Two-electron density-matrix bounds for difluorine (F₂), (10e, 10o)

The bond length is set to 1.38 Å. H is the Coulomb Hamiltonian of 10 electrons in the 10 natural orbitals of a ¹Ag CASSCF/cc-pVDZ solution, with 4 inner orbitals (2 ag, 2 b₁u) kept full. This finite model is defined by its integrals in double precision, and its lower bounds say nothing about the continuum.

Orbitals (D2h labels; main atomic weights; outer means beyond the valence shells):
1 (b₂u), 2 (b₃u): π; F 2p 100%
3 (b₂g), 4 (b₃g): π*; F 2p 100%
5 (ag): σ; F 2p 99%
6 (b₁u): σ*; F 2p 93%
7 (ag), 8 (b₁g), 9 (au), 10 (b₁u): outer F dδ

The determinant Φ with occupations |2222200000⟩ lies at −198.6858 hartree. E is H's lowest singlet eigenvalue, in millihartree (mEh) from there, and −E will be called the correlation energy. How closely does each positivity condition bound E, and what does it forbid?

Energy bounds are rounded outwards (lower ones down, upper ones up). The gaps and percentages that follow come from the printed numbers, and are rounded down where marked ≥.

⟨H⟩ is linear in the one- and two-electron density matrices (the moments), so its minimum under conditions that every state obeys is a lower bound, here certified in interval arithmetic. The minimizing moments are called the optimum. With annihilators a, occupations n = a†a and their total N, ⟨B†B⟩ ≥ 0 for any linear combination B of monomials aa (D), a†a† (Q) or a†a (G). For aaa (T1) or a†aa (T2), the three-electron terms cancel in ⟨B†B + BB†⟩ ≥ 0. The moments are spin-invariant, and obey the sum rules ⟨X(N − 10)⟩ = ⟨XS_z⟩ = 0 for X = 1 or a†a. So the 10 electrons form 15 singlet and 30 triplet pairs, as do the 10 holes. The 401 distinct moments fill blocks of these sizes.
operators | Ag | B₁g | B₂g | B₃g | Au | B₁u | B₂u | B₃u
D, Q, spin 0 | 12 | 6 | 6 | 6 | 6 | 7 | 6 | 6
D, Q, spin 1 | 2 | 6 | 6 | 6 | 6 | 7 | 6 | 6
G, spin 0 | 14 | 12 | 12 | 12 | 12 | 14 | 12 | 12
G, spin 1 | 14 | 12 | 12 | 12 | 12 | 14 | 12 | 12
T1, spin 1/2 | 42 | 41 | 41 | 41 | 41 | 42 | 41 | 41
T1, spin 3/2 | 12 | 16 | 16 | 16 | 16 | 12 | 16 | 16
T2, spin 1/2 | 128 | 124 | 124 | 124 | 124 | 128 | 124 | 124
T2, spin 3/2 | 54 | 57 | 57 | 57 | 57 | 54 | 57 | 57

H couples Φ by V = 287 mEh to a function with occupations |2222020000⟩ that lies Δ = 1065 above it, so those two alone reach about Δ/2 − √(V² + Δ²/4) = −72. Full CI (2,528 ¹Ag functions) gives a state Ψ with the leading weights |2222200000⟩ 0.935, |2222020000⟩ 0.058, |2220220000⟩ 0.0011, |2202220000⟩ 0.0011, |2211200011⟩ 0.00030, |1221200110⟩ 0.00026 and occupations 1.998, 1.998, 1.995, 1.995, 1.883, 0.122, 0.002, 0.002, 0.002, 0.002. Ψ proves E ≤ −110.9496 and is numerically exact, so a lower bound's gap to that is its own slack. Among cheaper upper bounds, CISD (68 functions) gives −108.4, CISDT (242 functions) gives −108.4 and CISDTQ (889 functions) gives −110.9421.

In the ladder, Pauli caps each spin orbital at one electron. An eigenvalue is the least value of a condition's mean square over B with coefficients of norm 1, and the last column has those below −10⁻⁵ of the next two conditions, at each optimum.
conditions | E ≥ | gap | gap over −E | seconds | eigenvalues
D | −9677 | 9566.0504 | 8622% | 0.1 | Q −1.5, G −10
D+Pauli | −9616 | 9505.0504 | 8567% | 0.1 | Q −1.0, G −7.1
DQ | −295.4 | 184.4504 | 166% | 0.2 | G −0.13, T1 −0.024
DG | −146.0 | 35.0504 | 32% | 0.3 | Q −0.18, T1 −0.18
DQG | −115.15 | 4.2004 | 3.8% | 0.4 | T1 −0.00063, T2 −0.0023
DQG+T1 | −113.19 | 2.2404 | 2.0% | 0.8 | T2 −0.0013
DQG+T2 | −110.9722 | 0.0226 | 0.020% | 4.2 | –
DQG+T1+T2 | −110.9722 | 0.0226 | 0.020% | 4.1 | –

D alone lets orbital 1 [π] hold 2.51 electrons, and Pauli closes 0.6% of the D gap.

The D+Pauli optimum violates Q, for example on orbitals 1 [π] and 4 [π*]. For B = a†₁↑a†₄↓, B†B = (1−n₁↑)(1−n₄↓) = 1 − n₁↑ − n₄↓ + n₁↑n₄↓ has the rounded mean 0.000 in Ψ, but −1.000 in that optimum. In all, Q closes 98% of the D+Pauli gap. Imposing this inequality alone gives E ≥ −9606, or 0.1% of the gain from Q. All of Q on these 2 orbitals gives E ≥ −9523, or 1.0% of that gain.

The DQ optimum violates G, for example on orbitals 5 [σ] and 6 [σ*]. Take B₁ = a†₆↓a₅↓ and B₂ = a†₅↑a₆↑.
rounded mean of | Ψ | DQ
B₁†B₁ = n₅↓(1−n₆↓) = n₅↓ − n₅↓n₆↓ | 0.939 | 0.925
B₂†B₂ = (1−n₅↑)n₆↑ = n₆↑ − n₅↑n₆↑ | 0.059 | 0.030
B₁†B₂ = a†₅↓a₆↓a†₅↑a₆↑ = a†₅↑a†₅↓a₆↓a₆↑ | −0.234 | −0.238
In the last column the cross term's size exceeds the Cauchy–Schwarz limit √(0.925×0.030) = 0.167. For B = B₁ + 3B₂, ⟨B†B⟩ = 0.925 + 9×0.030 − 6×0.238 = −0.233, against 0.066 in Ψ. In all, G closes 98% of the DQ gap. Imposing this 2×2 block alone gives E ≥ −277.9, or 9.7% of the gain from G. All of G on these 2 orbitals gives E ≥ −277.7, or 9.8% of that gain.

The DG optimum violates Q, for example on orbitals 5 [σ] and 6 [σ*]. For B = a†₅↑a†₆↑, B†B = (1−n₅↑)(1−n₆↑) = 1 − n₅↑ − n₆↑ + n₅↑n₆↑ has the rounded mean 0.000 in Ψ, but −0.037 in that optimum. In all, Q closes 88% of the DG gap. Imposing this inequality alone gives E ≥ −127.36, or 60% of the gain from Q. All of Q on these 2 orbitals gives E ≥ −126.80, or 62% of that gain.

The DQG optimum violates T1, for example on orbitals 3, 4 [π*], 5 [σ] and 9, 10 [outer F dδ]. Take B₁ = a₁₀↑a₅↓a₄↑ and B₂ = a₉↑a₅↓a₃↑ (braces are anticommutators).
rounded mean of | Ψ | DQG
{B₁†, B₁} = n₄↑n₅↓n₁₀↑ + (1−n₄↑)(1−n₅↓)(1−n₁₀↑) = 1 − n₄↑ − n₅↓ − n₁₀↑ + n₄↑n₅↓ + n₄↑n₁₀↑ + n₅↓n₁₀↑ | 0.00068 | −0.00008
{B₂†, B₂} = n₃↑n₅↓n₉↑ + (1−n₃↑)(1−n₅↓)(1−n₉↑) | 0.00068 | −0.00008
{B₁†, B₂} = [n₅↓ + (1−n₅↓)]a†₄↑a†₁₀↑a₉↑a₃↑ = a†₄↑a†₁₀↑a₉↑a₃↑ | 0.00021 | 0.00023
The last column's −0.00008 for B₁ is already impossible, and the cross term makes it worse. For B = B₁ − B₂, ⟨B†B + BB†⟩ = −0.00008 − 0.00008 − 2×0.00023 = −0.00062, against 0.00094 in Ψ. In all, T1 closes 47% of the DQG gap. Imposing this 2×2 block alone gains next to nothing. All of T1 on these 5 orbitals gains next to nothing.

The DQG optimum violates T2, for example on orbitals 2 [π], 5 [σ] and 6 [σ*]. Take B₁ = a†₆↓a₅↑a₂↑ and B₂ = a†₅↓a₆↑a₂↑.
rounded mean of | Ψ | DQG
{B₁†, B₁} = n₂↑n₅↑(1−n₆↓) + (1−n₂↑)(1−n₅↑)n₆↓ = n₆↓ + n₂↑n₅↑ − n₂↑n₆↓ − n₅↑n₆↓ | 0.9380 | 0.9357
{B₂†, B₂} = n₂↑(1−n₅↓)n₆↑ + (1−n₂↑)n₅↓(1−n₆↑) | 0.0594 | 0.0567
{B₁†, B₂} = −[n₂↑ + (1−n₂↑)]a†₅↑a†₅↓a₆↓a₆↑ = −a†₅↑a†₅↓a₆↓a₆↑ | 0.2344 | 0.2320
In the last column the cross term's size exceeds the Cauchy–Schwarz limit √(0.9357×0.0567) = 0.2303. For B = B₁ − 4B₂, ⟨B†B + BB†⟩ = 0.9357 + 16×0.0567 − 8×0.2320 = −0.0131, against 0.0132 in Ψ. In all, T2 closes 99.5% of the DQG gap. Imposing this 2×2 block alone gives E ≥ −115.13, or 0.5% of the gain from T2. All of T2 on these 3 orbitals gives E ≥ −115.12, or 0.7% of that gain.

The DQG+T1 optimum violates T2, for example on orbitals 5 [σ], 6 [σ*] and 8 [outer F dδ]. Take B₁ = a†₅↑a₈↑a₆↑ and B₂ = a†₆↓a₈↑a₅↓.
rounded mean of | Ψ | DQG+T1
{B₁†, B₁} = (1−n₅↑)n₆↑n₈↑ + n₅↑(1−n₆↑)(1−n₈↑) = n₅↑ − n₅↑n₆↑ − n₅↑n₈↑ + n₆↑n₈↑ | 0.93797 | 0.93698
{B₂†, B₂} = n₅↓(1−n₆↓)n₈↑ + (1−n₅↓)n₆↓(1−n₈↑) | 0.05944 | 0.05829
{B₁†, B₂} = [n₈↑ + (1−n₈↑)]a†₆↑a†₆↓a₅↓a₅↑ = a†₆↑a†₆↓a₅↓a₅↑ | −0.23438 | −0.23394
In the last column the cross term's size exceeds the Cauchy–Schwarz limit √(0.93698×0.05829) = 0.23370. For B = B₁ + 4B₂, ⟨B†B + BB†⟩ = 0.93698 + 16×0.05829 − 8×0.23394 = −0.00190, against 0.01397 in Ψ. In all, T2 closes 99% of the DQG+T1 gap. Imposing this 2×2 block alone gains next to nothing. All of T2 on these 3 orbitals gains next to nothing.

The optima's moments, here and above, are uncertified. In this selection, n with no arrow counts both spins.
rounded mean of | Ψ | DQG+T1+T2 | DQG+T1 | DQG | DQ
n₁, n₂ | 1.998 | 1.998 | 1.997 | 1.997 | 1.990
n₃, n₄ | 1.995 | 1.995 | 1.994 | 1.992 | 1.984
n₅ | 1.883 | 1.883 | 1.883 | 1.884 | 1.901
n₆ | 0.122 | 0.122 | 0.126 | 0.129 | 0.111
n₇, n₈, n₉, n₁₀ | 0.002 | 0.002 | 0.002 | 0.002 | 0.010
a†₆↑a†₆↓a₅↓a₅↑ | −0.234 | −0.234 | −0.234 | −0.232 | −0.238
a†₆↑a†₆↓a₃↓a₃↑ | −0.032 | −0.032 | −0.040 | −0.052 | −0.029
a†₆↑a†₆↓a₁↓a₁↑ | −0.010 | −0.010 | −0.001 | −0.007 | −0.016

So −110.9722 ≤ E ≤ −110.9496. CISD provably holds at least 108.4/115.15 ≥ 94.1% of the correlation energy by DQG, and 108.4/110.9722 ≥ 97.6% by DQG+T1+T2.